Handy–Bessis bounds for a superconducting island with Josephson energy −5 cos φ + cos 2φ + 1.6 sin 2φ

A superconducting island has H = 4n² + V in units of its charging energy e²/2C, with V = −5 cos φ + cos 2φ + 1.6 sin 2φ. The phase φ has period 2π, and n = −i d/dφ counts Cooper pairs, with no cut-off. V has a local minimum of −5.26 at φ ≈ −0.623; a local maximum of 6.51 at φ ≈ −2.84. Bound the lowest level, E₀.

Bounds, including derived ones, are rounded outwards (lower ones down, upper ones up). Widths come from the printed numbers.

The lowest state has no node, so cₜ = ∫ψ cos tφ dφ and sₜ = ∫ψ sin tφ dφ are the moments of a positive measure. For a test function h, (H − E)h = R with
  R = −4h″ + (−5 cos φ + cos 2φ + 1.6 sin 2φ − E)h.
At E = E₀, ∫Rψ dφ = 0. Taking h = cos tφ and sin tφ gives
  0.5cₜ₊₂ − 2.5cₜ₊₁ + [4t² − E]cₜ − 2.5cₜ₋₁ + 0.5cₜ₋₂ + 0.8sₜ₊₂ − 0.8sₜ₋₂ = 0
  −0.8cₜ₊₂ + 0.8cₜ₋₂ + 0.5sₜ₊₂ − 2.5sₜ₊₁ + [4t² − E]sₜ − 2.5sₜ₋₁ + 0.5sₜ₋₂ = 0
With c₀ = 1, in terms of E, c₁, s₁ and c₂,
  s₂ = 0.625E + 3.125c₁ − 0.625c₂
  s₃ = (1600 + 625E − 75c₁ + 640Ec₁ − 1912s₁ + 400Es₁ + 975c₂)/712
  c₃ = (125 − 125E − 786c₁ + 50Ec₁ + 240s₁ − 80Es₁ + 250c₂)/89
  s₄ = (343040 − 477875E + 22250E² − 2904575c₁ + 271250Ec₁ + 234000s₁ − 78000Es₁ − 33485c₂ + 34710Ec₂)/63368
  c₄ = (−20904 + 39950E − 4450E² + 270750c₁ − 32000Ec₁ + 60000s₁ − 20000Es₁ − 135525c₂ + 8900Ec₂)/7921

Their Toeplitz matrix must be positive. Where that fails, some h has R > 0, which the integral above forbids at E₀. At E = −3,
  h = 340 + 200 cos φ − 50 sin φ + cos 2φ − 40 sin 2φ
  h″ = −200 cos φ + 50 sin φ − 4 cos 2φ + 160 sin 2φ
  R = 488.5 − 242.5 cos φ − 65 sin φ − 141 cos 2φ − 91 sin 2φ + 137.5 cos 3φ + 235 sin 3φ + 32.5 cos 4φ − 19.2 sin 4φ
R is positive, with minimum 84 at φ ≈ −0.546. As h > 0 too, the local energy E + R/h exceeds E, and E₀ > −3 (Barta).
At E = −2.1,
  h = 408 + 325 cos φ − 66 sin φ + 22 cos 2φ − 47 sin 2φ − 4 cos 3φ − 9 sin 3φ − cos 4φ − 0.2 sin 4φ
  h″ = −325 cos φ + 66 sin φ − 88 cos 2φ + 188 sin 2φ + 36 cos 3φ + 81 sin 3φ + 16 cos 4φ + 3.2 sin 4φ
  R = 17.7 − 12 cos φ + 6.6 sin φ + 3.04 cos 2φ − 9.7 sin 2φ + 10.4 cos 3φ + 2.1 sin 3φ − 7.5 cos 4φ + 3.38 sin 4φ + 7.7 cos 5φ − 7.2 sin 5φ − 0.34 cos 6φ − 0.9 sin 6φ
R is positive, with minimum 1.4 at φ ≈ −0.814. Also h > 0, so E₀ > −2.1.
At E = −1,
  h = −80 − 100 cos φ + 2 sin φ − cos 2φ + 10 sin 2φ
  h″ = 100 cos φ − 2 sin φ + 4 cos 2φ − 40 sin 2φ
  R = 177.5 − 145.9 cos φ − 96 sin φ + 153 cos 2φ + 37 sin 2φ − 49.1 cos 3φ − 104 sin 3φ − 8.5 cos 4φ + 4.2 sin 4φ
R is positive, with minimum 7.0 at φ ≈ −1.54. Here h changes sign at φ ≈ −2.37 and 2.65. Kept only where h < 0, so that hR < 0, the test function is a trial state of energy below E, so E₀ < −1.
At E = −2.05,
  h = −391 − 320 cos φ + 67 sin φ − 21 cos 2φ + 45 sin 2φ + 4 cos 3φ + 9 sin 3φ + cos 4φ + 0.2 sin 4φ
  h″ = 320 cos φ − 67 sin φ + 84 cos 2φ − 180 sin 2φ − 36 cos 3φ − 81 sin 3φ − 16 cos 4φ − 3.2 sin 4φ
  R = 23.95 − 25.7 cos φ + 4.65 sin φ + 20.61 cos 2φ − 4.05 sin 2φ − 11.4 cos 3φ + 6.95 sin 3φ + 9.55 cos 4φ − 3.59 sin 4φ − 7.7 cos 5φ + 7.2 sin 5φ + 0.34 cos 6φ + 0.9 sin 6φ
R is positive, with minimum 1.3 at φ ≈ 1.04. Here h < 0, so the local energy E + R/h is below E, and E₀ < −2.05.
The table has the best bounds found as more moments are used, each with an exactly checked h. Diagonalization guides the search for E. The interval's width is relative to the first excitation energy, E₁ − E₀ ≈ 5.03.

moments up to | matrix size | E₀ | width | seconds
harmonic 2 | 3 | [−5.3, 6.6] | 2.4 | 0.03
harmonic 4 | 5 | [−2.7, −1.3] | 0.28 | 0.03
harmonic 6 | 7 | [−2.094, −2.059] | 0.0070 | 0.05
harmonic 8 | 9 | [−2.07663, −2.07630] | 6.6×10⁻⁵ | 0.07
harmonic 10 | 11 | [−2.0764684, −2.0764667] | 3.4×10⁻⁷ | 0.1
harmonic 12 | 13 | [−2.07646755, −2.07646753] | 4.0×10⁻⁹ | 0.2

E₀ is concave in the coefficient of sin 2φ in V, with slope ⟨sin 2φ⟩. The same method gives E₀ ≥ −2.0496994 at 1.4 and E₀ ≥ −2.1066326 at 1.8. The chords to E₀ ≤ −2.07646753 at 1.6 put ⟨sin 2φ⟩ in [−0.151, −0.133], and diagonalization gives −0.142.

Perturbation theory about the free island multiplies its lowest state by 1 + h₁ + h₂ + …, with
  h₁ = (100 cos φ − 5 cos 2φ − 8 sin 2φ)/80
  h₂ = (−90000 cos φ − 144000 sin φ + 90000 cos 2φ − 10000 cos 3φ − 16000 sin 3φ − 351 cos 4φ + 720 sin 4φ)/460800
Its partial sums, of the terms as rounded, compare with the best bounds on E₀ as follows.

order | energy term | sum | (sum − nearer bound)/(E₁ − E₀)
0 and 1 | 0 | 0 | 0.41
2 | −2589/800 ≈ −3.236 | −3.236 | −0.23
3 | 75/128 ≈ 0.586 | −2.650 | −0.11
4 | ≈ 1.944 | −0.706 | 0.27
5 | ≈ −1.144 | −1.850 | 0.045
6 | ≈ −2.371 | −4.221 | −0.43

Let E* be the lowest level for V = −2.5 cos φ + cos 2φ + 1.6 sin 2φ. With test functions h,
  R = −4h″ + (−2.5 cos φ + cos 2φ + 1.6 sin 2φ − E)h
  0.5cₜ₊₂ − 1.25cₜ₊₁ + [4t² − E]cₜ − 1.25cₜ₋₁ + 0.5cₜ₋₂ + 0.8sₜ₊₂ − 0.8sₜ₋₂ = 0
  −0.8cₜ₊₂ + 0.8cₜ₋₂ + 0.5sₜ₊₂ − 1.25sₜ₊₁ + [4t² − E]sₜ − 1.25sₜ₋₁ + 0.5sₜ₋₂ = 0
  s₂ = (10E + 25c₁ − 10c₂)/16
  s₃ = (3200 + 1250E − 9675c₁ + 2560Ec₁ − 7648s₁ + 1600Es₁ + 1950c₂)/2848
  c₃ = (250 − 250E − 1269c₁ + 200Ec₁ + 960s₁ − 320Es₁ + 500c₂)/356
At E = −1.4,
  h = 270 + 100 cos φ − cos 2φ − 30 sin 2φ
  h″ = −100 cos φ + 4 cos 2φ + 120 sin 2φ
  R = 228.5 − 83.75 cos φ + 117.5 sin φ + 127.6 cos 2φ − 90 sin 2φ + 51.25 cos 3φ + 117.5 sin 3φ + 23.5 cos 4φ − 15.8 sin 4φ
R is positive, with minimum 17 at φ ≈ −0.949. Also h > 0, so E* > −1.4.
Moments up to harmonic 12 put E* in [−0.71653733, −0.71653732], and E* − E₀ in [1.35993020, 1.35993023].